Lower bounds from spin-reflection positivity for a wheel with 7 spokes in the attractive Hubbard model

The eight sites have one orbital each, and the 14 bonds are 1–2–…–8, 1–7, 1–8, 2–8, 3–8, 4–8, 5–8 and 6–8. The Hamiltonian is H = −t Σ hᵢⱼ + U Σ nᵢ↑nᵢ↓, where hᵢⱼ = Σσ (c†ᵢσ cⱼσ + h.c.) hops along a bond. Here t = 1 and U = −4, so energies are in units of t.

E(N) is the lowest energy of this finite lattice model with N electrons. We certify E(8) and its even neighbours.

Bounds are rounded outwards (lower ones down, upper ones up), unless marked ≈. Differences and percentages come from the printed numbers, and errors marked < are rounded up.

Every multiplet of 8 electrons has a state with four of each spin. Its amplitudes form a 70×70 matrix W, indexed by the up and down occupations a and b. H acts as L(W) = TW + WT + D∘W, where T is the one-body operator for four spinless fermions, ∘ multiplies entries and D(a, b) = −4a·b. So D is minus a Gram matrix.

Replacing a Hermitian W by |W| can't raise that term and changes no other, so some lowest state has W₀ ⪰ 0 (Lieb). If W ≻ 0 and L(W) ⪰ eW, then E(8) tr(W₀W) = tr(W₀L(W)) ≥ e tr(W₀W). This matrix form of Barta's bound needs only 70×70 factorizations for 4,900 amplitudes. The one-electron levels are −3.828, −1.247 (twice), 0.445 (twice), 1.802 (twice) and 1.828. W = 1 has L(W) = 2T − 16, so the lowest four give e ≈ 2×(−5.877) − 16 = −27.754. The best determinant found gives −21.27583 and a converged Lanczos vector −22.45069. Errors below are measured from the latter, as shares of the correlation energy between the two, 1.17486.

The matrix exp(−βT) is a number-projected BCS state, and multiplying its entries by exp(−gD), a Gutzwiller factor, keeps it positive. With tr W² = 1 and δ = 10⁻⁷ added to the diagonal, the largest e and the Rayleigh quotient bracket E(8) (a dash is below −100):

β | g = 0 | g = 0.05 | g = 0.1 | g = 0.2 | g = 0.3
0.3 | [−23.6, −21.45] | [−24.1, −21.0] | [−24.5, −20.5] | [−25.3, −19.4] | [−26.0, −18.4]
0.5 | [−48, −21.97] | [−23.29, −21.99] | [−23.42, −21.73] | [−24.4, −20.7] | [−25.2, −19.5]
0.7 | [–, −21.85] | [−30.7, −22.19] | [−22.94, −22.19] | [−23.8, −21.4] | [−24.7, −20.2]
1.5 | [–, −20.9] | [−52, −21.77] | [−30.0, −22.22] | [−25.1, −22.14] | [−24.1, −21.1]
3 | [–, −20.5] | [−63, −21.4] | [−41, −22.01] | [−30.1, −22.15] | [−26.6, −21.2]
10 | [–, −20.4] | [−80, −21.3] | [−47, −21.97] | [−32.2, −22.14] | [−28.2, −21.3]

The best lower bound here, at β = 0.7 and g = 0.1, errs by 42%, and the best upper bound, at β = 1.5 and g = 0.1, by 20%. The latter state's own lower bound is worse than that of W = 1. Lanczos vectors grown from W = 1 needn't be positive, so δ is tuned for their lower bounds.

steps | least eigenvalue of W | δ | E(8) ≥ | error | E(8) ≤ | error
4 | −0.01 | 0.1 | −23.69 | 105% | −21.912 | 46%
8 | 0.002 | 0.03 | −23.13 | 58% | −22.436 | 1.3%
12 | 0.003 | 0.001 | −22.60 | 13% | −22.45055 | 0.012%
16 | 0.003 | 10⁻⁴ | −22.4601 | 0.80% | −22.45069 | <0.0009%

After 44 Lanczos steps, W's eigenvalues begin 0.601, 0.601, 0.209, 0.209 and 0.207. With δ = 10⁻⁷ it proves −22.45071 ≤ E(8) ≤ −22.45069, in 0.01 s. Other sectors go the same way.

N | size of W | free electrons | E(N) ≥ | E(N) ≤ | E(N) − E(N − 2)
2 | 8 | −7.656 | −8.7032 | −8.7031 | –
4 | 28 | −10.150 | −13.8843 | −13.8842 | [−5.1812, −5.1810]
6 | 56 | −12.644 | −18.7992 | −18.7991 | [−4.9150, −4.9148]
8 | 70 | −11.754 | −22.4508 | −22.4506 | [−3.6517, −3.6514]
10 | 56 | −10.864 | −25.6246 | −25.6245 | [−3.1740, −3.1737]
12 | 28 | −7.260 | −28.0073 | −28.0072 | [−2.3828, −2.3826]

So at N = 8 the next pair costs 0.4774 to 0.4780 more than the last, against 0.000 for free electrons.